Ground-state phase diagram of the Ising model on the checkerboard lattice

The infinite checkerboard lattice consists of the integer points (x, y) with x + y odd, with metric R² = x² + y². Only symmetries that also keep the grid of points with x and y both even count. Each site has a spin σ = ±1, and H = Σ J σᵢσⱼ + Σ Y σᵢσⱼσₖσₗ, counting each pair once, with couplings labelled by symmetry class. Y acts on every image of the 4-site cluster (−1,0), (1,0), (0,1), (1,2) (4 per site).

class | R² | example | pairs per site
1 | 2 | (1,0) to (0,1) | 2
2 | 4 | (−1,0) to (1,0) | 1
3 | 8 | (−1,0) to (1,2) | 2

Bound the ground-state energy per site, E₀, for all real J₁, J₂, J₃ and Y.

With spatial averages C = ⟨σᵢσⱼ⟩ and U = ⟨σᵢσⱼσₖσₗ⟩, the energy per site is E = 2J₁C₁ + J₂C₂ + 2J₃C₃ + 4YU. An inequality that holds in every state of a small cluster can be averaged over all the cluster's symmetry images. That makes it a linear constraint on these moments in any configuration, periodic or not. Below, a, b, c, … are the values on a cluster's sites, in order, and brackets give the classes of their pairs.

On the straight row a (0,−1), b (1,0), c (2,1) [ab, bc in class 1; ac in 3], ⟨(a−b+c)²⟩ = 3 − 4C₁ + 2C₃ ≥ 1, as the sum is odd, so L₁ = 1 − 2C₁ + C₃ ≥ 0.
On the right triangle a (−1,0), b (1,0), c (0,1) [ac, bc in 1; ab in 2], (a+b−c)² ≥ 1 gives L₂ = 1 − 2C₁ + C₂ ≥ 0.
On the sites of L₁, (a+b+c)² ≥ 1 gives L₃ = 1 + 2C₁ + C₃ ≥ 0.
On the sites of L₂, (a+b+c)² ≥ 1 gives L₄ = 1 + 2C₁ + C₂ ≥ 0.
On a (−1,0), b (1,0), c (0,1), d (1,2), add these lines, whose means follow the arrows:
  −cd → −C₁
  −ab → −C₂
  abcd → U
Over 2⁴ states the least sum is −1, so L₅ = 1 − C₁ − C₂ + U ≥ 0.
On the sites of L₅, add:
  −bc → −C₁
  −ad → −C₃
  abcd → U
Over 2⁴ states the least sum is −1, so L₆ = 1 − C₁ − C₃ + U ≥ 0.
On the sites of L₅, add:
  cd → C₁
  −ab → −C₂
  −abcd → −U
Over 2⁴ states the least sum is −1, so L₇ = 1 + C₁ − C₂ − U ≥ 0.
On the sites of L₅, add:
  bc → C₁
  −ad → −C₃
  −abcd → −U
Over 2⁴ states the least sum is −1, so L₈ = 1 + C₁ − C₃ − U ≥ 0.
On the centred square a (0,−1), b (2,−1), c (1,0), d (0,1), e (2,1), add:
  ae + bd → 2C₃
  −(abcd + abce + acde + bcde) → −4U
Over 2⁵ states the least sum is −2, so L₉ = 1 + C₃ − 2U ≥ 0.
On the sites of L₉, add:
  ae + bd → 2C₃
  abcd + abce + acde + bcde → 4U
Over 2⁵ states the least sum is −2, so L₁₀ = 1 + C₃ + 2U ≥ 0.
On the sites of L₉, add:
  ad + be → 2C₂
  −(abcd + abce + acde + bcde) → −4U
Over 2⁵ states the least sum is −2, so L₁₁ = 1 + C₂ − 2U ≥ 0.
On the sites of L₉, add:
  ad + be → 2C₂
  abcd + abce + acde + bcde → 4U
Over 2⁵ states the least sum is −2, so L₁₂ = 1 + C₂ + 2U ≥ 0.

These enclose a polytope with 7 vertices. As E is linear, its least value at a vertex bounds E₀ from below.

vertex | k with Lₖ = 0 | C₁ | C₂ | C₃ | U | E
I | 1, 2, 5, 6, 7, 8, 9, 11 | 1 | 1 | 1 | 1 | 2J₁ + J₂ + 2J₃ + 4Y
II | 3, 4, 5, 6, 7, 8, 10, 12 | −1 | 1 | 1 | −1 | J₂ + 2J₃ − 2J₁ − 4Y
III | 2, 4, 6, 8, 11, 12 | 0 | −1 | 1 | 0 | 2J₃ − J₂
IV | 1, 2, 5, 6, 10, 12 | 1/2 | 0 | 0 | −1/2 | J₁ − 2Y
V | 1, 3, 5, 7, 9, 10 | 0 | 1 | −1 | 0 | J₂ − 2J₃
VI | 1, 2, 3, 4, 9, 10, 11, 12 | 0 | −1 | −1 | 0 | −J₂ − 2J₃
VII | 3, 4, 7, 8, 9, 11 | −1/2 | 0 | 0 | 1/2 | 2Y − J₁

Periodic structures realize these:
I: σ = +1 everywhere.
II: σ = −1 only where x ≡ 0 mod 2 (2-site cell).
III: σ = −1 only where x − y ≡ 1 mod 4 (4-site √2×√2 cell).
IV: σ = −1 only where x − y ≡ 1, 3 mod 8 (8-site cell).
V: σ = −1 only at (1,0), (3,0), (0,1), (0,3), with periods (4,0), (0,4) (8-site 2×2 cell).
VI: σ = −1 only at (1,0), (0,1), (2,1), (1,2), with periods (4,0), (0,4) (8-site 2×2 cell).
VII: σ = −1 only where 3x + y ≡ 1, 3 mod 8 (8-site cell).

As all 7 are realized, the bound is always exact. A realized vertex is a ground state wherever no adjacent vertex (in brackets) is lower, for example:
V: J₁ + 2J₃ + 2Y ≥ 0 (I), 2J₃ ≥ J₁ + 2Y (II), J₁ + 2J₃ ≥ J₂ + 2Y (IV), J₂ ≤ 0 (VI), 2J₃ + 2Y ≥ J₁ + J₂ (VII).
VI: J₁ + J₂ + 2J₃ + 2Y ≥ 0 (I), J₂ + 2J₃ ≥ J₁ + 2Y (II), J₃ ≥ 0 (III), J₁ + J₂ + 2J₃ ≥ 2Y (IV), J₂ ≥ 0 (V), J₂ + 2J₃ + 2Y ≥ J₁ (VII).
VII: 3J₁ + J₂ + 2J₃ + 2Y ≥ 0 (I), J₂ + 2J₃ ≥ J₁ + 6Y (II), J₁ + 2J₃ ≥ J₂ + 2Y (III), J₁ + J₂ ≥ 2J₃ + 2Y (V), J₁ ≥ J₂ + 2J₃ + 2Y (VI).

The last table starts from the box in which each moment has its own range, and admits the Lₖ by cluster size. It counts the region's vertices and those that a structure realizes. The searches whose results were kept took 0.9 s.

inequalities | vertices | realized | relative volume
none | 16 | 2 | 12.0
up to 3 sites | 10 | 2 | 4.00
up to 4 sites | 12 | 4 | 1.83
up to 5 sites | 7 | 7 | 1.00